Glauber dynamics of the Ising ferromagnet in a field on the Lieb lattice

Every site of the Lieb lattice (each corner site has 4 neighbours; each edge site has 2 neighbours) has a spin + or −. A configuration's weight has a factor 5/3 per bond with equal spins and 2 per +. At rate 1 each site is redrawn given the rest. Bound the generator's least nonzero decay rate Δ, for all large periodic systems whose sides are multiples of 6 cells.

All bounds and ranges are rounded outwards (lower limits down, upper ones up). The percentage width comes from the printed bounds.

Dobrushin's bound. A one-site difference between two coupled copies heals at rate 1. It spreads to a neighbour no faster than its influence, the total variation by which it changes that neighbour's law. So Δ ≥ 1 − Σ influence. Throughout, outside neighbours are treated as independent, even if shared or adjacent, which only adds cases. A site's law, as one neighbour (the partner) changes, with one row for each value of its odds:
other neighbours | odds +:− without the partner | P(+) if the partner is +, − | influence (decimals rounded up)
corner site:
+++ | 250:27 | 1250/1331, 50/59 | 0.0917
++− | 10:3 | 50/59, 2/3 | 32/177
+−− | 6:5 | 2/3, 18/43 | 32/129
−−− | 54:125 | 18/43, 162/787 | 0.2128
edge site:
+ | 10:3 | 50/59, 2/3 | 32/177
− | 6:5 | 2/3, 18/43 | 32/129
Here weighting corner and edge sites 7:5 multiplies each term by the neighbour's weight over the site's, and 1 − max((20/7)·32/129, (14/5)·32/129) gives Δ ≥ 263/903.

Pairs. Minus the generator is a sum H of projectors hₓ = 1 − (conditional average over site x), which commute unless adjacent, so H² ≥ H + Σ{h,h′} over bonds. Also {h,h′} ≥ −c(th + h′/t) for any t > 0, with c the two sites' maximal correlation given the rest. The largest distinct values:
their odds without each other | joint weights | c²
6:5, 6:5 | [[36,18], [18,25]] | 576²/(54·43·54·43) = 1024/16641
So the largest c equals the largest influence, and this gains nothing on Dobrushin.

The coefficient of h may depend on the other sites, which h leaves alone. An exact check shows {h,h′} + ah + a′h′ ≥ 0 with these a, listed by the site's odds without its partner, for partner +, −:
corner site: 250:27 → 0.15, 0; 10:3 → 0.2, 0.06; 6:5 → 0.23, 0.13; 54:125 → 0.22, 0.15
edge site: 10:3 → 0.29, 0.17; 6:5 → 0.41, 0.29
Over its bonds, a site's a add up, for example, to 4·0.15 = 0.6 amid ++++ (corner); 0 + 3·0.2 = 0.6 amid +++− (corner); 2·0.06 + 2·0.23 = 0.58 amid ++−− (corner); 3·0.13 + 0.22 = 0.61 amid +−−− (corner); 2·0.29 = 0.58 amid ++ (edge); 0.17 + 0.41 = 0.58 amid +− (edge); 2·0.29 = 0.58 amid −− (edge). The largest possible sum is 0.61, so Δ ≥ 0.39.

Clusters. A semidefinite program shares the products in H² among the bonds and the connected sets of k sites, so that each set's Σb{h,h′} + Σah is ≥ 0 for every boundary. Then Δ ≥ 1 − Σa, summed over the sets that contain a site.
k | shapes | boundary cases | Δ ≥ (each a constant) | Δ ≥ (each a depends on the neighbours) | unknowns in the latter | seconds
2 | 1 | 8 | 0.298 | 0.425 | 12 | 0.02
3 | 2 | 27 | 0.355 | 0.462 | 40 | 0.06
4 | 2 | 40 | 0.363 | 0.478 | 60 | 0.2
5 | 4 | 88 | 0.390 | 0.497 | 110 | 3
Without the positive products of non-neighbours, k = 5 gives 0.436.

Upper bound. Δ ≤ ⟨H²⟩/⟨H⟩ for any test function. Take Σεₓuₓ, with u = 1, −1 on +, − and ε of one sign, of size 3:2 on corner and edge sites. With dₓ = hₓuₓ, the ratio is 1 + 2Σ_bonds Re(ε*ε′)⟨dd′⟩/Σ_sites |ε|²⟨d²⟩. Each average lies between its extremes over all boundary conditions of a surrounding patch:
patch | ⟨d²⟩ corner | ⟨d²⟩ edge | ⟨dd′⟩ | Δ ≤
6 sites (0.01 s) | 0.445 to 0.656 | 0.597 to 0.809 | −0.148 to −0.083 | 0.679
10 sites (0.02 s) | 0.461 to 0.591 | 0.621 to 0.685 | −0.123 to −0.087 | 0.614
14 sites (0.03 s) | 0.467 to 0.56 | 0.624 to 0.668 | −0.114 to −0.089 | 0.589
20 sites (0.5 s) | 0.476 to 0.513 | 0.627 to 0.652 | −0.104 to −0.091 | 0.556
Per cell, the last is 1 + (−48·0.091)/(9·0.513 + 8·0.652). So 0.497 ≤ Δ ≤ 0.556, a width of 11% of the upper bound.